Energy bounds for the spin-3/2 transverse-field Ising chain with bonds from the substitution A → AABB, B → A

An infinite chain has spins Sₙ of length 3/2 (ħ = 1). A bond of type A adds −0.25 SˣₙSˣₙ₊₁ to H, and one of type B adds −SˣₙSˣₙ₊₁. Each site adds −0.75 Sᶻₙ. The letters are those of the infinite word that A → AABB, B → A generates. Bound the ground-state energy per site, e.

Bounds are rounded outwards (lower ones down, upper ones up). Gaps come from the printed bounds.

The word begins AABBAABBAAAABBAABBAAAABB. The letter counts transform by [[2, 1], [2, 0]], with leading eigenvalue 1 + √3, so A and B have frequencies √3/3 and (3 − √3)/3. Counting longer words in the substituted ones gives theirs likewise. Share each term equally among the windows of three spins that hold it. H is the sum of the windows' operators, so e is at least the mean of their lowest levels.

bonds | frequency | operator | lowest level
AA | (−1 + √3)/2 | −0.125 Sˣ₁Sˣ₂ − 0.125 Sˣ₂Sˣ₃ − 0.25 Sᶻ₁ − 0.25 Sᶻ₂ − 0.25 Sᶻ₃ | −1.1698
AB | (3 − √3)/6 | −0.125 Sˣ₁Sˣ₂ − 0.5 Sˣ₂Sˣ₃ − 0.25 Sᶻ₁ − 0.25 Sᶻ₂ − 0.25 Sᶻ₃ | −1.7133
BA | (3 − √3)/6 | −0.5 Sˣ₁Sˣ₂ − 0.125 Sˣ₂Sˣ₃ − 0.25 Sᶻ₁ − 0.25 Sᶻ₂ − 0.25 Sᶻ₃ | −1.7133
BB | (3 − √3)/6 | −0.5 Sˣ₁Sˣ₂ − 0.5 Sˣ₂Sˣ₃ − 0.25 Sᶻ₁ − 0.25 Sᶻ₂ − 0.25 Sᶻ₃ | −2.4050

So e ≥ −1.6606.

On four spins equal shares give −1.6428. Shares may depend on the word, if they still add up along the chain. These optimized and rounded ones do better:

bonds | frequency | operator | lowest level
AAA | (−3 + 2√3)/3 | −0.06 Sˣ₁Sˣ₂ − 0.14 Sˣ₂Sˣ₃ − 0.05 Sˣ₃Sˣ₄ − 0.02 Sᶻ₁ − 0.36 Sᶻ₂ − 0.34 Sᶻ₃ − 0.03 Sᶻ₄ | −1.1588
AAB | (3 − √3)/6 | −0.06 Sˣ₁Sˣ₂ − 0.1 Sˣ₂Sˣ₃ − 0.22 Sˣ₃Sˣ₄ − 0.02 Sᶻ₁ − 0.24 Sᶻ₂ − 0.18 Sᶻ₃ − 0.09 Sᶻ₄ | −1.0839
ABB | (3 − √3)/6 | −0.1 Sˣ₁Sˣ₂ − 0.48 Sˣ₂Sˣ₃ − 0.3 Sˣ₃Sˣ₄ − 0.14 Sᶻ₁ − 0.34 Sᶻ₂ − 0.28 Sᶻ₃ − 0.19 Sᶻ₄ | −2.2767
BAA | (3 − √3)/6 | −0.22 Sˣ₁Sˣ₂ − 0.1 Sˣ₂Sˣ₃ − 0.05 Sˣ₃Sˣ₄ − 0.08 Sᶻ₁ − 0.2 Sᶻ₂ − 0.24 Sᶻ₃ − 0.03 Sᶻ₄ | −1.0859
BBA | (3 − √3)/6 | −0.3 Sˣ₁Sˣ₂ − 0.48 Sˣ₂Sˣ₃ − 0.09 Sˣ₃Sˣ₄ − 0.2 Sᶻ₁ − 0.3 Sᶻ₂ − 0.34 Sᶻ₃ − 0.13 Sᶻ₄ | −2.2658

So e ≥ −1.5978.

From above, cut the chain into blocks in symmetrized ground states, so that cut bonds average to zero. For example, open blocks have ground energies −2.274 for A, −2.866 for B, −4.580 for AAA, −5.250 for AAB and −6.427 for ABB. Optimized cuts give e ≤ −1.262 for blocks of up to 2 spins, −1.534 for 4, −1.544 for 6 and −1.563 for 8. With up to six, the main blocks are ABBAA (46% of the spins), ABB (19%) and ABBA (14%). After 7 substitutions A and B become blocks of 1552 and 568 spins that tile the chain with the frequencies of A and B. On them, matrix-product states of bond dimension 16 have energies of at most −2466.01 and −902.85, so the mean energy over the mean length gives e ≤ −1.5890.

In the optimized lower bounds below, each window may pass to the next any operator on their common spins, which can beat the shares printed above. A gap is the distance to −1.5890, as a fraction of |e| ≈ 1.5890.

spins | words | equal shares | gap | optimized | gap | time
3 | 4 | −1.6606 | 4.5% | −1.622 | 2.1% | 0.3 s
4 | 5 | −1.6428 | 3.4% | −1.5964 | 0.47% | 19 s

Hence −1.5964 ≤ e ≤ −1.5890. The lower bound comes from the optimized windows of four spins in this table, by a separate certificate that is not printed.